Which occupied and virtual blocks of T1 and T2 matter: two C–H σ bonds and two lone pairs of diazomethane with the three bonds at C each 32° out of plane

Diazomethane (CH₂N₂, SMILES C=[N+]=[N-], with its heavy atoms numbered from the left), with the three bonds at C each 32° out of plane. Bond lengths in Å: C–H4, C–H5 1.07. We keep 8 electrons in 7 localized RHF/cc-pVDZ orbitals, and freeze the other 14. Filled in the mean field: 1 = sp(N3), 2 = σ(C–H4), 3 = σ(C–H5), 4 = sp(C). Empty: 5 = σ*(C–H4), 6 = σ*(C–H5), 7 = outer sp(C). Outer orbitals lie beyond the valence shells.

H = Σ h_pq E_pq + ½ Σ (pq|rs)(E_pq E_rs − δ_qr E_ps), where E_pq = a_p†a_q + b_p†b_q, and a and b annihilate up and down electrons. Our bounds are for this finite model, defined by these rounded integrals, with h_pq = h_qp, (pq|rs) = (qp|rs) = (rs|pq) and all others zero. Repulsion integrals under 12 were replaced by their mean field. All energies are in millihartree.
h11 = −2734, h22 = −3358, h33 = −3358, h44 = −3010, h55 = −2488, h66 = −2488, h77 = −1967, h12 = −7, h13 = −7, h14 = −5, h23 = −176, h24 = −73, h25 = −314, h26 = −69, h34 = −73, h35 = −69, h36 = −314, h45 = −72, h46 = −72, h47 = 481, h56 = 65, h57 = −13, h67 = −13
(11|11) = 772, (11|22) = 195, (11|33) = 195, (11|44) = 216, (11|55) = 180, (11|66) = 180, (11|77) = 171, (22|22) = 665, (22|33) = 416, (22|44) = 415, (22|55) = 618, (22|66) = 419, (22|77) = 386, (33|33) = 665, (33|44) = 415, (33|55) = 419, (33|66) = 618, (33|77) = 386, (44|44) = 534, (44|55) = 428, (44|66) = 428, (44|77) = 482, (55|55) = 625, (55|66) = 427, (55|77) = 404, (66|66) = 625, (66|77) = 404, (77|77) = 474
(23|23) = 18, (24|24) = 27, (25|25) = 147, (26|26) = 17, (34|34) = 27, (35|35) = 17, (36|36) = 147, (45|45) = 29, (46|46) = 29, (47|47) = 94, (56|56) = 19, (57|57) = 19, (67|67) = 19
(11|24) = −17, (11|34) = −17, (11|47) = −19, (22|23) = 25, (22|24) = 29, (22|26) = 22, (22|35) = 24, (22|36) = 81, (22|45) = 36, (22|47) = −81, (22|67) = 14, (33|23) = 25, (33|25) = 81, (33|26) = 24, (33|34) = 29, (33|35) = 22, (33|46) = 36, (33|47) = −81, (33|57) = 14, (44|24) = 17, (44|25) = 95, (44|34) = 17, (44|36) = 95, (44|47) = −116, (44|56) = −20, (55|23) = 18, (55|24) = 25, (55|26) = 15, (55|35) = 19, (55|36) = 90, (55|45) = 30, (55|47) = −95, (55|57) = 12, (66|23) = 18, (66|25) = 90, (66|26) = 19, (66|34) = 25, (66|35) = 15, (66|46) = 30, (66|47) = −95, (66|67) = 12, (77|24) = 20, (77|25) = 85, (77|34) = 20, (77|36) = 85, (77|47) = −95, (77|56) = −14
(23|26) = 15, (23|35) = 15, (23|56) = 14, (24|45) = 23, (24|57) = −14, (25|36) = 41, (25|47) = −50, (26|35) = 14, (26|56) = 16, (34|46) = 23, (34|67) = −14, (35|56) = 16, (36|47) = −50, (45|57) = −12, (46|67) = −12

We want the energy E of the lowest singlet to within 1, using only some blocks of the three-index conditions. A block takes each factor from one class of the mean field's orbitals: occupied (o), {1,2,3,4}; virtual (v), {5,6,7}. The variational 2-RDM (two-electron reduced density matrix) lower bound, or bootstrap, is a semidefinite program. Its unknowns are the one- and two-body moments (expectation values), and it minimizes ⟨H⟩ under conditions that the true state meets. The moments that it finds, the minimizer, need not be those of any state. They can be taken real, and averaged over spin rotations. We start with the sum rules ⟨N⟩ = 8, ⟨E_pq N⟩ = 8⟨E_pq⟩ and ⟨S²⟩ = 0, and with ⟨O†O⟩ ≥ 0 for every O that removes two electrons (the P condition), adds two (Q) or moves one (G). At each step we try further conditions, shortlist them, and from that list keep the cheapest that meets the target, or else the cheapest that gains at least nine tenths as much as the best. A new block can be a matrix of its own, or share one with other blocks, which adds the entries between them. If it joins the last matrix that we kept, we count only the rise in cost.

For orbital 1, say, α1 = a1†a1, β1 = b1†b1, α1′ = 1 − α1, n1 = E11, m1 = 2 − n1, S1 is its spin, and z1 and d1 project on zero and double occupation. A configuration lists the number of electrons in each orbital. The upper bound comes from a truncated configuration-interaction (CI) trial state, here CISDT (up to three electrons moved from 2222000), at −15060.83. Its main configurations, with their weights rounded down, are 2222000 97.8%, 2022200 0.66%, 2202020 0.66%, 2220002 0.23%, 2121101 0.18%, 2211011 0.18%. We build several such states with the help of full CI, which is affordable here, and pick one with a small error. Full CI also guides the search, by showing how much is left to gain. Numbers are computed in floating point unless they are called proved. Proved bounds are rounded outwards. Unproved energies and gains can be off by 1 in their last digit, as we round them so that they add up. Working uses the printed numbers, an expectation value given without working uses the unrounded moments, and a 0 may be a small number rounded.

Step 1. P, Q and G give −15063.98, which leaves a gap of 3.15. We show a few of the moments, rounded, in units of 10⁻⁵. We mostly pick ones that differ a lot from the trial state's, or that a test below depends on.
moment | meaning | trial state | minimizer
d7 | outer sp(C) doubly occupied | 234 | 284
z4 | sp(C) empty | 285 | 409
m2n6 | holes in σ(C–H4) times electrons in σ*(C–H5) | 143 | 977
m4n7 | holes in sp(C) times electrons in outer sp(C) | 1306 | 1753
n5n6 | electrons in σ*(C–H4) times electrons in σ*(C–H5) | 109 | 1026
S4·S7 | spin correlation of sp(C) and outer sp(C) | −278 | −269
E52² | a pair from σ(C–H4) to σ*(C–H4) | −16078 | −17414
Against the trial state, the minimizer changes the terms of H that move no electrons by +5.1. Among the others, it saves most on moving a pair from σ(C–H4) to σ*(C–H4) (−2.0), then a pair from σ(C–H5) to σ*(C–H5) (−2.0), then two electrons from σ(C–H4) and sp(C) to σ*(C–H4) and outer sp(C) (−0.9).
With K = n5 + n6 + n7 electrons excited, ⟨K(K − 1)⟩/⟨K⟩ would be 1 for double excitations alone. It is 1.00 in the trial state and 1.91 in the minimizer, whose excitations come in larger bunches.

To find the numbered tests, we scan thousands of simple three-index inequalities at the minimizer, and pick a few that it breaks, favouring short ones with a large estimated gain.

Erdahl's T1 condition is ⟨O†O + OO†⟩ ≥ 0 for any sum O of products of three annihilators. The three-body terms cancel.
(1) This tests a diagonal element of T1 on sp(C) and outer sp(C), with u = a4a7b7, writing (u,v) for ⟨u†v + vu†⟩.
(u,u) = ⟨α4α7β7 + α4′α7′β7′⟩ = ⟨α4′ − α4′α7 − α4′β7 + α7β7⟩ = 542 − 528 − 349 + 284 = −51, which is impossible. The trial state gives 53.

T2 is like T1, but for products of a creator followed by two annihilators.
(2) This tests a diagonal element of T2 on sp(C) and outer sp(C), with u = b4†a4a7.
(u,u) = ⟨α4β4′α7 + α4′β4α7′⟩ = ⟨α4′ − α4′β4′ − α4′α7 + β4′α7⟩ = 542 − 409 − 528 + 349 = −46, which is impossible. The trial state gives 1.6.

A condition's cost is its number of Lagrange multipliers: one for an equation or inequality, and r(r + 1)/2 for each spin block with r rows, which makes 3724 for P, Q and G. Its least eigenvalue is that of its matrix at the current minimizer, in the moments' units, with a row for each distinct product of operators. Its gain is the rise in the bound when we add it and solve again.
condition | cost | least eigenvalue | gain
T1 on ooo | 220 | 98117 | 0.00
T1 on oov | 1347 | −226 | 1.05
T1 on ovv | 744 | −228 | 1.19
T1 on vvv | 37 | 98105 | 0.00
T2 on o†oo | 2380 | −28 | 0.00
T2 on o†ov | 5832 | −264 | 1.23
T2 on o†vv | 744 | 97885 | 0.00
T2 on v†oo | 1347 | 97970 | 0.00
T2 on v†ov | 3294 | −305 | 1.43
T2 on v†vv | 423 | −69 | 0.01
We keep T2 on v†ov, and the gap falls to 1.72.

Step 2. The unit is now 10⁻⁴.
moment | meaning | trial state | minimizer
z3 | σ(C–H5) empty | 67 | 75
m2m3 | holes in σ(C–H4) times holes in σ(C–H5) | 12 | 42
m4n7 | holes in sp(C) times electrons in outer sp(C) | 131 | 151
n5n6 | electrons in σ*(C–H4) times electrons in σ*(C–H5) | 11 | 40
E52² | a pair from σ(C–H4) to σ*(C–H4) | −1608 | −1681
⟨K(K − 1)⟩/⟨K⟩ is 1.26, against 1.00 in the trial state.

(3) This tests the amplitude for moving two electrons from σ(C–H5) and σ*(C–H4) to σ(C–H4) and σ*(C–H5) with the T2 operators u = b3†a3a6, v = b6†a3a6 and w = b2†a3a5.
(u,u) = ⟨α3β3′α6 + α3′β3α6′⟩ = ⟨α3′ − α3′β3′ − α3′α6 + β3′α6⟩ = 91 − 75 − 88 + 76 = 4
(v,v) = ⟨α3α6β6′ + α3′α6′β6⟩ = ⟨α6 − α3′α6 + α3′β6 − α6β6⟩ = 94 − 88 + 76 − 76 = 6
(w,w) = ⟨β2′α3α5 + β2α3′α5′⟩ = ⟨α3′ − β2′α3′ + β2′α5 − α3′α5⟩ = 91 − 13 + 76 − 10 = 144
(u,v) = ⟨b6†b3α3′ − b6†b3α6⟩ = −1 − 2 = −3
(u,w) = ⟨−a6†b2†b3a5⟩ = 24
(v,w) = ⟨−a5†b6†b2a6⟩ = 3
For O = 6u + 3v − w, (O,O) = 36(4) + 9(6) + 144 + 36(−3) − 12(24) − 6(3) = −72, which is impossible. The trial state gives 64.

(4) This tests the amplitude for moving an electron from σ(C–H4) to σ(C–H5) with the T1 operators u = a2a4a7 and v = a3a4a7.
(u,u) = ⟨α2α4α7 + α2′α4′α7′⟩ = ⟨α7 + α2′α4′ − α2′α7 − α4′α7⟩ = 48 + 9 − 9 − 48 = 0
(v,v) = ⟨α3α4α7 + α3′α4′α7′⟩ = ⟨α7 + α3′α4′ − α3′α7 − α4′α7⟩ = 48 + 9 − 9 − 48 = 0
(u,v) = ⟨−a3†a2α4′ + a3†a2α7⟩ = −(−3) + 3 = 6
For O = u − v, (O,O) = 0 + 0 − 2(6) = −12, which is impossible. The trial state gives 0.1.

From here on we list a block on its own only if its least eigenvalue is negative, and among the six lowest for single blocks. We try only a few shared matrices: up to five that add a block to the last matrix that we kept and, from step 3, up to two that pair new blocks of the other type, T1 or T2. Where there are more to choose from, we compare their least eigenvalues, and favour low ones. We solve with 14 conditions, and list 8.
condition | cost | least eigenvalue | gain
T1 on oov | 1347 | −6.4 | 0.27
T1 on ovv | 744 | −6.4 | 0.14
T2 on o†ov | 5832 | −5.7 | 0.23
T2 on v†ov and o†oo in one matrix | 7852 | −11 | 0.36
T2 on v†ov and o†ov in one matrix | 14472 | −7.5 | 0.49
T2 on v†ov and o†vv in one matrix | 3768 | −4.5 | 0.27
T2 on v†ov and v†oo in one matrix | 5451 | −0.46 | 0.03
T2 on v†ov and v†vv in one matrix | 2691 | −3.5 | 0.05
The last addition has cut the gain of T1 on ovv from 1.19 to 0.14. We keep T2 on v†ov and o†ov in one matrix, and the gap falls to 1.23.

Step 3.
moment | meaning | trial state | minimizer
n5 | electrons in σ*(C–H4) | 169 | 182
n6 | electrons in σ*(C–H5) | 169 | 182
n5n6 | electrons in σ*(C–H4) times electrons in σ*(C–H5) | 11 | 27
E52² | a pair from σ(C–H4) to σ*(C–H4) | −1608 | −1663
E63² | a pair from σ(C–H5) to σ*(C–H5) | −1608 | −1663

We solve with 14 conditions, and list 8.
condition | cost | least eigenvalue | gain
T1 on oov | 1347 | −2.2 | 0.06
T1 on ovv | 744 | −1.4 | 0.02
T2 on v†ov, o†ov and o†oo in one matrix | 15148 | −1.9 | 0.14
T2 on v†ov, o†ov and o†vv in one matrix | 7800 | −1.7 | 0.20
T2 on v†ov, o†ov and v†oo in one matrix | 10923 | −1.8 | 0.28
T2 on v†ov, o†ov and v†vv in one matrix | 5715 | −1.9 | 0.11
T1 on oov and vvv in one matrix | 1786 | −2.4 | 0.12
T1 on ooo and oov in one matrix | 2599 | −2.4 | 0.07
We keep T2 on v†ov, o†ov and v†oo in one matrix, and the gap falls to 0.95.

T2′ extends T2 by letting each of its two squares add its own single annihilators, on any of the same orbitals, to O.
These three additions cost 28689, and meet the target. For comparison, P, Q and G would leave 1.06 with all of T1 at a cost of 6958, or 0.71 with all of T2′ at a cost of 74781.

For the conditions that we kept, the Lagrange multipliers write H as a constant plus terms with nonnegative expectation values (a sum-of-squares certificate, too long to print). Rounding them and the trial state, checking in exact arithmetic and rounding the result outwards proves −15061.79 ≤ E ≤ −15060.83.
Evaluating the certificate in the trial state shows where the remaining gap is, rounded so as to add up: 0.08 in P, 0.10 in Q, 0.43 in G and 0.34 in T2 on v†ov, o†ov and v†oo in one matrix. Full CI gives −15061.51, so 0.68 of the gap is the trial state's own error.